The order of the low levels of Li₃H⁸⁺ (line with spacings R, 2R/3 and R, R = 1 bohr)

Two electrons move in the continuum around fixed nuclei: Li(1), Li(2), H and Li(3) lie on a line in that order, with spacings R, 2R/3 and R, where R = 1. In atomic units Ĥ = h₁ + h₂ + 1/r₁₂, with h = −∇²/2 − 3/r_Li(1) − 3/r_Li(2) − 1/r_H − 3/r_Li(3). Energies omit the nuclear repulsion, 3/0.6667 + 3/1 + 9/1 + 3/1.6667 + 9/1.6667 + 9/2.6667 ≈ 27.075. The point group is C∞v, of whose rotations about the z axis only multiples of 45° are used to sort the states. Levels are numbered 1¹Σ⁺, 2¹Σ⁺, … in each sector. How much of their order can be proved?

Bounds are rounded outwards (lower ones down, upper ones up). Gaps come from the printed numbers.

The states of h below −2.44 are counted by the eigenvalues above 1 of its Birman–Schwinger kernel. Expanding that in 2024 Sturmians, with a bound on the rest, shows that eigenvalue number 27 is at most 0.973, so there are only 26: 10×σ + 5×π + 2×δ + φ. Gaussian orbitals |i⟩ approximate those, and 2×π + 3×σ more allow for correlation. Bounds on their residuals prove h ≥ Σ eᵢ|i⟩⟨i| − 2.44(1 − P), where P projects on all 33. These are the main ones used below, with their radius about the centre of charge, their mean inverse distance from each kind of centre (which shows where they sit) and their e:

orbital | √⟨r²⟩ | ⟨1/r_Li(1)⟩ | ⟨1/r_Li(2)⟩ | ⟨1/r_H⟩ | ⟨1/r_Li(3)⟩ | e
1σ | 0.718 | 1.30 | 2.82 | 1.38 | 0.59 | −10.932
2σ | 1.25 | 1.99 | 1.09 | 1.10 | 1.15 | −8.907
3σ | 1.37 | 1.17 | 1.03 | 0.99 | 2.18 | −8.391
1π | 1.16 | 0.82 | 1.13 | 0.95 | 0.58 | −5.785
4σ | 1.2 | 0.80 | 1.32 | 1.56 | 1.24 | −5.708

Without repulsion a configuration has its bare energy, the sum of its e. A state with an electron outside P is only known to lie above −10.932 − 2.44 = −13.372, a ceiling on every bound from these orbitals. Bazley's projection restores part of the repulsion: by Cauchy–Schwarz, 1/r₁₂ is at least the operator that is (Q r₁₂ Q)⁻¹ on a set Q of configurations and 0 elsewhere, so that replacement lowers every level. Here Q holds all 1089 products, and the true Ĥ in the same space gives upper bounds (34 s). Each gap is relative to the level's distance below the one-electron ion at −10.927.

level | leading configuration (uncertified) | its bare energy | lower | upper | gap
1¹Σ⁺ | (1σ)² 95% | −10.932 − 10.932 = −21.864 | −20.361 | −20.246 | 1.2%
1³Σ⁺ | 1σ 2σ 90% | −10.932 − 8.907 = −19.839 | −19.077 | −19.055 | 0.27%
2¹Σ⁺ | 1σ 2σ 66% | −10.932 − 8.907 = −19.839 | −18.929 | −18.891 | 0.48%
2³Σ⁺ | 1σ 3σ 90% | −10.932 − 8.391 = −19.323 | −18.582 | −18.551 | 0.41%
3¹Σ⁺ | 1σ 3σ 60% | −10.932 − 8.391 = −19.323 | −18.224 | −18.064 | 2.2%
4¹Σ⁺ | (2σ)² 72% | −8.907 − 8.907 = −17.814 | −16.991 | −16.933 | 0.97%
3³Σ⁺ | 2σ 3σ 99% | −8.907 − 8.391 = −17.298 | −16.803 | −16.783 | 0.34%
5¹Σ⁺ | 2σ 3σ 63% | −8.907 − 8.391 = −17.298 | −16.065 | −15.873 | 3.9%
1³Π | 1σ 1π 98% | −10.932 − 5.785 = −16.717 | −15.846 | −15.816 | 0.61%
4³Σ⁺ | 1σ 4σ 98% | −10.932 − 5.708 = −16.640 | −15.798 | −15.756 | 0.87%
1¹Π | 1σ 1π 95% | −10.932 − 5.785 = −16.717 | −15.725 | −15.658 | 1.4%

The same calculation puts every other level at −15.588 or above, so exactly 5·1 + 1·2 + 4·3 + 1·6 = 25 states lie lower, counting each level's spin and spatial degeneracy. The proved order is 1¹Σ⁺ < 1³Σ⁺ < 2¹Σ⁺ < 2³Σ⁺ < 3¹Σ⁺ < 4¹Σ⁺ < 3³Σ⁺ < 5¹Σ⁺ < 1³Π < 4³Σ⁺ < 1¹Π. Repulsion puts 4³Σ⁺ below 1¹Π, although 1σ 4σ starts 0.077 above 1σ 1π.

Separate Temple–Lehmann bounds with correlated Gaussians narrow 1¹Σ⁺ to [−20.255113, −20.254485], 1³Σ⁺ to [−19.05932, −19.05656] and 1³Π to [−15.82160, −15.81883].

Where one configuration makes up at least half of both a triplet and a singlet of the same symmetry, the best of these enclosures test Hund's rule. The means are those of the pure configuration in each spin:

configuration | levels | ⟨r₁₂⟩ | ⟨1/r₁₂⟩ | singlet − triplet | lower level
1σ 2σ | 1³Σ⁺, 2¹Σ⁺ | 1.40, 1.09 | 0.838, 1.28 | [0.12756, 0.16832] | triplet
1σ 3σ | 2³Σ⁺, 3¹Σ⁺ | 1.58, 1.50 | 0.727, 1.01 | [0.327, 0.518] | triplet
2σ 3σ | 3³Σ⁺, 5¹Σ⁺ | 2.30, 1.05 | 0.504, 1.54 | [0.718, 0.930] | triplet
1σ 1π | 1³Π, 1¹Π | 1.26, 1.13 | 0.931, 1.15 | [0.09383, 0.16360] | triplet